From DQ towards DQG, one inequality at a time: CI at 4.1 Å, (9e, 7o)

The bond is stretched from 2.04 to 4.1 Å. H is the Coulomb Hamiltonian of 9 electrons in the 7 natural orbitals of a ²B₁ CASSCF/def2-SVP (core potential on I) solution, with 11 inner orbitals (6 a₁, 1 a₂, 2 b₁, 2 b₂) kept full. This finite model is defined by its integrals in double precision, and its lower bounds say nothing about the continuum.

Orbitals (C2v labels; main atomic weights):
1 (b₁), 2 (b₂): I 5pπ
3 (a₁): C 2sσ
4 (a₁): σ; I 5p 52%, C 2p 48%
5 (b₁): C 2pπ
6 (a₁): σ*; C 2p 52%, I 5p 47%
7 (b₂): C 2pπ

The determinant Φ with occupations |2222100⟩ and unpaired spins up lies at −334.1303 hartree. E is H's lowest doublet eigenvalue, in millihartree (mEh) from there, and −E will be called the correlation energy. Starting from the DQ lower bound, how much does each short violated inequality of type G buy?

Energy bounds are rounded outwards (lower ones down, upper ones up). The gaps and percentages that follow come from the printed numbers.

⟨H⟩ is linear in the one- and two-electron density matrices (the moments), so its minimum under conditions that every state obeys is a lower bound, here certified in interval arithmetic. The minimizing moments are called the optimum. With annihilators a, occupations n = a†a and their total N, ⟨B†B⟩ ≥ 0 for any linear combination B of monomials aa (D), a†a† (Q) or a†a (G). With S_z = S = 1/2, the sum rules are ⟨X(N↑ − 5)⟩ = ⟨X(N↓ − 4)⟩ = ⟨XS₊⟩ = 0 for X = 1 or a†a.

Full CI (124 ²B₁ functions) gives a state Ψ with the leading weights |2222100⟩ 0.442, |2220120⟩ 0.304, |2221110⟩ 0.228, |2202102⟩ 0.011, |2200122⟩ 0.0074, |2201112⟩ 0.0056 and occupations 2.000, 1.998, 1.952, 1.142, 1.000, 0.859, 0.050. With such a weight, Φ may lie well above the Hartree–Fock determinant, which would make relative gaps look smaller. Another doublet lies only about 3.6 mEh higher, so an optimum may resemble a mixture of states more than Ψ. Ψ proves E ≤ −177.61 and is numerically exact, so a lower bound's gap to that is its own slack. DQ gives E ≥ −469.2, a gap of 164% of the correlation energy, and DQG gives E ≥ −183.51 (3.3%, in 0.7 s). Each step below finds a few monomials that expose a violation in the last optimum, imposes the condition on all their combinations (a small block of its matrix), and minimizes again. Progress is given as a share of the way from DQ to DQG. Moments are uncertified, and those of the DQ optimum include the occupations 1.482, 1.011, 1.994, 1.295, 1.003, 1.215, 0.999.

Step 1. The optimum violates G on orbitals 1 [I 5pπ] and 7 [C 2pπ]. For B = a†₁↓a₇↑, B†B = (1−n₁↓)n₇↑ = n₇↑ − n₁↓n₇↑ has the rounded mean 0.000 in Ψ, but −0.410 in that optimum. Then E ≥ −469.1, up by 0.1, and 0.04% of the way.

Step 2. The optimum violates G on orbitals 2 [I 5pπ], 4 [σ] and 6 [σ*]. Take B₁ = a†₂↑a₄↓ and B₂ = a†₂↑a₆↓.
rounded mean of | Ψ | after step 1
B₁†B₁ = (1−n₂↑)n₄↓ = n₄↓ − n₂↑n₄↓ | 0.001 | 0.063
B₂†B₂ = (1−n₂↑)n₆↓ = n₆↓ − n₂↑n₆↓ | 0.001 | 0.019
B₁†B₂ = (1 − n₂↑)a†₄↓a₆↓ | 0.001 | 0.448
In the last column the cross term's size exceeds the Cauchy–Schwarz limit √(0.063×0.019) = 0.035. For B = B₁ − B₂, ⟨B†B⟩ = 0.063 + 0.019 − 2×0.448 = −0.814, against 0.000 in Ψ. Then E ≥ −468.8, up by 0.3, and 0.1% of the way.

Step 3. The optimum violates G on orbitals 1, 2 [I 5pπ] and 5, 7 [C 2pπ]. Take B₁ = a†₅↑a₁↓ and B₂ = a†₇↑a₂↓.
rounded mean of | Ψ | after step 2
B₁†B₁ = n₁↓(1−n₅↑) = n₁↓ − n₁↓n₅↑ | 0.156 | 0.006
B₂†B₂ = n₂↓(1−n₇↑) = n₂↓ − n₂↓n₇↑ | 0.974 | −0.096
B₁†B₂ = a†₁↓a₅↑a†₇↑a₂↓ = −a†₁↓a†₇↑a₅↑a₂↓ | 0.000 | 0.362
The last column's −0.096 for B₂ is already impossible, and the cross term makes it worse. For B = B₁ − B₂, ⟨B†B⟩ = 0.006 − 0.096 − 2×0.362 = −0.814, against 1.130 in Ψ. Then E ≥ −468.7, up by 0.1, and 0.2% of the way.

Step 4. The optimum violates G on orbitals 1, 2 [I 5pπ] and 5, 7 [C 2pπ]. Take B₁ = a†₇↑a₁↓ and B₂ = a†₅↑a₂↓.
rounded mean of | Ψ | after step 3
B₁†B₁ = n₁↓(1−n₇↑) = n₁↓ − n₁↓n₇↑ | 0.975 | 0.001
B₂†B₂ = n₂↓(1−n₅↑) = n₂↓ − n₂↓n₅↑ | 0.156 | −0.002
B₁†B₂ = a†₁↓a₇↑a†₅↑a₂↓ = −a†₁↓a†₅↑a₇↑a₂↓ | 0.000 | 0.376
The last column's −0.002 for B₂ is already impossible, and the cross term makes it worse. For B = B₁ − B₂, ⟨B†B⟩ = 0.001 − 0.002 − 2×0.376 = −0.753, against 1.131 in Ψ. Then E ≥ −468.7, with no visible gain.

Step 5. The optimum violates G on orbitals 4 [σ], 5 [C 2pπ] and 6 [σ*]. Take B₁ = a†₅↓a₄↑ and B₂ = a†₅↓a₆↑.
rounded mean of | Ψ | after step 4
B₁†B₁ = n₄↑(1−n₅↓) = n₄↑ − n₄↑n₅↓ | 0.489 | 0.171
B₂†B₂ = (1−n₅↓)n₆↑ = n₆↑ − n₅↓n₆↑ | 0.355 | 0.115
B₁†B₂ = (1 − n₅↓)a†₄↑a₆↑ | −0.243 | −0.356
In the last column the cross term's size exceeds the Cauchy–Schwarz limit √(0.171×0.115) = 0.140. For B = B₁ + B₂, ⟨B†B⟩ = 0.171 + 0.115 − 2×0.356 = −0.426, against 0.358 in Ψ. Then E ≥ −468.7, with no visible gain.

Step 6. The optimum violates G on orbitals 2 [I 5pπ], 6 [σ*] and 7 [C 2pπ]. Take B₁ = a†₆↑a₆↓ and B₂ = a†₂↑a₇↓.
rounded mean of | Ψ | after step 5
B₁†B₁ = (1−n₆↑)n₆↓ = n₆↓ − n₆↑n₆↓ | 0.036 | 0.140
B₂†B₂ = (1−n₂↑)n₇↓ = n₇↓ − n₂↑n₇↓ | 0.000 | 0.032
B₁†B₂ = a†₆↓a₆↑a†₂↑a₇↓ = −a†₂↑a†₆↓a₇↓a₆↑ | 0.000 | −0.262
In the last column the cross term's size exceeds the Cauchy–Schwarz limit √(0.140×0.032) = 0.067. For B = B₁ + B₂, ⟨B†B⟩ = 0.140 + 0.032 − 2×0.262 = −0.352, against 0.036 in Ψ. Then E ≥ −468.6, up by 0.1, and 0.2% of the way.

Step 7. The optimum violates G on orbitals 4 [σ], 6 [σ*] and 7 [C 2pπ]. Take B₁ = a†₇↓a₄↑ and B₂ = a†₇↓a₆↑.
rounded mean of | Ψ | after step 6
B₁†B₁ = n₄↑(1−n₇↓) = n₄↑ − n₄↑n₇↓ | 0.630 | 0.113
B₂†B₂ = n₆↑(1−n₇↓) = n₆↑ − n₆↑n₇↓ | 0.498 | 0.077
B₁†B₂ = (1 − n₇↓)a†₄↑a₆↑ | −0.237 | −0.406
In the last column the cross term's size exceeds the Cauchy–Schwarz limit √(0.113×0.077) = 0.093. For B = B₁ + B₂, ⟨B†B⟩ = 0.113 + 0.077 − 2×0.406 = −0.622, against 0.654 in Ψ. Then E ≥ −468.5, up by 0.1, and 0.2% of the way.

Step 8. The optimum violates G on orbitals 2 [I 5pπ], 6 [σ*] and 7 [C 2pπ]. Take B₁ = a†₂↑a₆↓ and B₂ = a†₆↑a₇↓.
rounded mean of | Ψ | after step 7
B₁†B₁ = (1−n₂↑)n₆↓ = n₆↓ − n₂↑n₆↓ | 0.001 | 0.221
B₂†B₂ = (1−n₆↑)n₇↓ = n₇↓ − n₆↑n₇↓ | 0.012 | 0.007
B₁†B₂ = a†₆↓a₂↑a†₆↑a₇↓ = −a†₆↑a†₆↓a₇↓a₂↑ | 0.001 | −0.230
In the last column the cross term's size exceeds the Cauchy–Schwarz limit √(0.221×0.007) = 0.039. For B = B₁ + B₂, ⟨B†B⟩ = 0.221 + 0.007 − 2×0.230 = −0.232, against 0.015 in Ψ. Then E ≥ −468.4, up by 0.1, and 0.3% of the way.

Step 9. The optimum violates G on orbitals 1, 2 [I 5pπ] and 5, 7 [C 2pπ]. Take B₁ = a†₂↑a₅↑ and B₂ = a†₁↓a₇↓.
rounded mean of | Ψ | after step 8
B₁†B₁ = (1−n₂↑)n₅↑ = n₅↑ − n₂↑n₅↑ | 0.001 | 0.285
B₂†B₂ = (1−n₁↓)n₇↓ = n₇↓ − n₁↓n₇↓ | 0.000 | −0.031
B₁†B₂ = a†₅↑a₂↑a†₁↓a₇↓ = −a†₁↓a†₅↑a₇↓a₂↑ | 0.000 | −0.416
The last column's −0.031 for B₂ is already impossible, and the cross term makes it worse. For B = B₁ + B₂, ⟨B†B⟩ = 0.285 − 0.031 − 2×0.416 = −0.578, against 0.001 in Ψ. Then E ≥ −468.4, with no visible gain.

Step 10. The optimum violates G on orbitals 2 [I 5pπ] and 5 [C 2pπ]. Take B₁ = a†₂↑a₅↑ and B₂ = a†₂↓a₅↓.
rounded mean of | Ψ | after step 9
B₁†B₁ = (1−n₂↑)n₅↑ = n₅↑ − n₂↑n₅↑ | 0.0014 | 0.2461
B₂†B₂ = (1−n₂↓)n₅↓ = n₅↓ − n₂↓n₅↓ | 0.0003 | −0.0028
B₁†B₂ = a†₅↑a₂↑a†₂↓a₅↓ = −a†₂↓a†₅↑a₅↓a₂↑ | 0.0006 | 0.2665
The last column's −0.0028 for B₂ is already impossible, and the cross term makes it worse. For B = B₁ − B₂, ⟨B†B⟩ = 0.2461 − 0.0028 − 2×0.2665 = −0.2897, against 0.0005 in Ψ. Then E ≥ −468.3, up by 0.1, and 0.3% of the way.

Some later steps, taken in the same way:
step | type | the block's lowest eigenvalue | E ≥ | of the way | gap over −E
15 | G | −0.16 | −467.7 | 0.5% | 163%
20 | G | −0.22 | −465.5 | 1.3% | 162%
30 | G | −0.19 | −445.2 | 8.4% | 151%
40 | G | −0.12 | −432.5 | 13% | 144%

At step 10, withdrawing the block of step 1, 2, 3, 4, 5, 6, 7, 8, 9 or 10 would cost under 0.1, 0.1, 0.1, 0.1, under 0.1, 0.2, under 0.1, 0.2, under 0.1 or 0.1 mEh. After step 40, the whole matrix still has an eigenvalue of −1.2 in G.